Quantum bond vibrations in a C₁₂H₁₂ skeleton with one six-membered ring

In a Su–Schrieffer–Heeger model without Coulomb terms, 12 π electrons in all, each of spin ½, move on 12 carbon atoms, bonded along 1–2–3–4–5–6–7–8–9–10–11–6, 3–12. The one-electron matrix h has −t on each of the 12 bonds, and each t is the coordinate of its own untruncated oscillator, with the potential (t − 1)²/κ and the quantum ω. In units of an unstrained bond's hopping, κ = 0.6 and ω = 0.1. Enclose the ground energy E, counted from the free oscillators' zero-point energy.

Bounds are rounded outwards (lower ones down, upper ones up), and both terms of a bond's energy are rounded so as to lower it. The tables' gaps come from the printed numbers.

At t = 1, det(x + h) = (x − 1)(x + 1)(x¹⁰ − 11x⁸ + 41x⁶ − 60x⁴ + 31x² − 4). The occupied Hückel levels are −2.173, −1.897, −1.344, −1.000, −0.827, −0.437, which before rounding give −15.354. A Lewis structure that doubles 1–2, 3–12, 4–5, 6–11, 7–8, 9–10, at t = 1.6, gives E ≤ −6·2.6 = −15.6.

At any geometry the electrons' energy is at least −tr|X|, with X = h − μ, and tr|X| ≤ tr(A + XA⁻¹X)/2 for every matrix A > 0. That is quadratic in the t's, so H lies above a set of softened harmonic oscillators. For μ = 0 and a diagonal A, each atom adds −A/2. A bond gains −ct², with c the mean of 1/A on its two atoms, and its ground energy is −c/(1 − κc) + (ω/2)(√(1 − κc) − 1).
A = 2, as in McClelland's bound, gives E ≥ −12·1 − 12(0.7143 + 0.0082) = −20.67. Better, take A = 1.5 on the two atoms with one bond, 2 on the eight atoms with two bonds and 2.4 on the two atoms with three bonds:
one bond of type 1–2: c = 7/12, 1 − κc = 13/20, energy −0.8975 − 0.0097
one bond of type 1–3: c = 13/24, 1 − κc = 27/40, energy −0.8025 − 0.009
five bonds of type 2–2: c = 1/2, 1 − κc = 7/10, energy −0.7143 − 0.0082
five bonds of type 2–3: c = 11/24, 1 − κc = 29/40, energy −0.6322 − 0.0075
So E ≥ −(2·1.5 + 8·2 + 2·2.4)/2 − 1·0.9072 − 1·0.8115 − 5·0.7225 − 5·0.6397 = −20.4297.

From above, relaxing the bonds to t = 1 + κp, with p the bond order, moves the levels to −2.96, −2.58, −1.87, −1.41, −1.27, −0.76, at an elastic cost of 3.190. From the unrounded levels, that determinant gives E ≤ −18.508, and mixing in states with one phonon and one electron–hole pair gives E ≤ −18.537 (20 ms). The unrounded levels' HOMO–LUMO gap goes from 0.873 to 1.519. The tables give upper minus lower bound relative to the upper bound's gain over Hückel, here 3.183. The choice A = |X|, with μ at the Fermi level, makes the inequality exact at one geometry. At the relaxed one its diagonal is 1.47, 1.88, 2.17, 1.77, 1.77, 2.15, 1.80, 1.88, 1.84, 1.88, 1.80, 1.31. The first two rows are worked above, and each later bound is a separate certificate with a full matrix A.
A | E ≥ | gap
a number | −20.67 | 67%
by number of bonds | −20.4297 | 59%
|X| with every t ≈ 1.38 | −18.857 | 10%
|X| at the relaxed geometry | −18.642 | 3.3%
optimized (10 ms) | −18.641 | 3.3%

At the relaxed geometry the comparison potential touches the true one and is convex, so for classical nuclei that geometry is the global minimum (to 10⁻⁶ in energy). The optimized A leaves frequencies of 0.67, 0.71, 0.74, 0.74, 0.76, 0.78, 0.78, 0.82, 0.82, 0.84, 0.85, 0.86 times ω. Against the determinant it loses 0.133, 0.65% of that in the potential's minimum and 99.35% in zero-point energy, while the phonon admixture gains 0.029. Uncertified:
bonds | Hückel p | relaxed t | mean t in the lower bound
1–2 | 0.91 | 1.56 | 1.56
2–3 | 0.40 | 1.20 | 1.20
3–4, 5–6 | 0.43 | 1.22 | 1.23
3–12 | 0.80 | 1.52 | 1.51
4–5 | 0.82 | 1.52 | 1.51
6–7, 6–11 | 0.60 | 1.37 | 1.37
7–8, 10–11 | 0.68 | 1.41 | 1.41
8–9, 9–10 | 0.66 | 1.39 | 1.39

one change | range of relaxed t | E ≥, relaxed A | E ≥, optimized A | E ≤ | gap
ω = 0.03 | as above | −18.549 | −18.549 | −18.517 | 1.0%
ω = 0.3 | as above | −18.909 | −18.901 | −18.589 | 9.6%
ω = 0.5 | as above | −19.176 | −19.155 | −18.635 | 16%
ω = 1 | as above | −19.843 | −19.767 | −18.728 | 31%
κ = 0.1 | 1.04 to 1.09 | −15.903 | −15.903 | −15.881 | 4.2%
κ = 0.2 | 1.08 to 1.18 | −16.450 | −16.450 | −16.409 | 3.9%
κ = 0.3 | 1.11 to 1.28 | −16.998 | −16.998 | −16.939 | 3.7%
κ = 1.2 | 1.35 to 2.15 | −21.945 | −21.943 | −21.772 | 2.7%
κ = 1.5 | 1.40 to 2.44 | −23.604 | −23.602 | −23.406 | 2.4%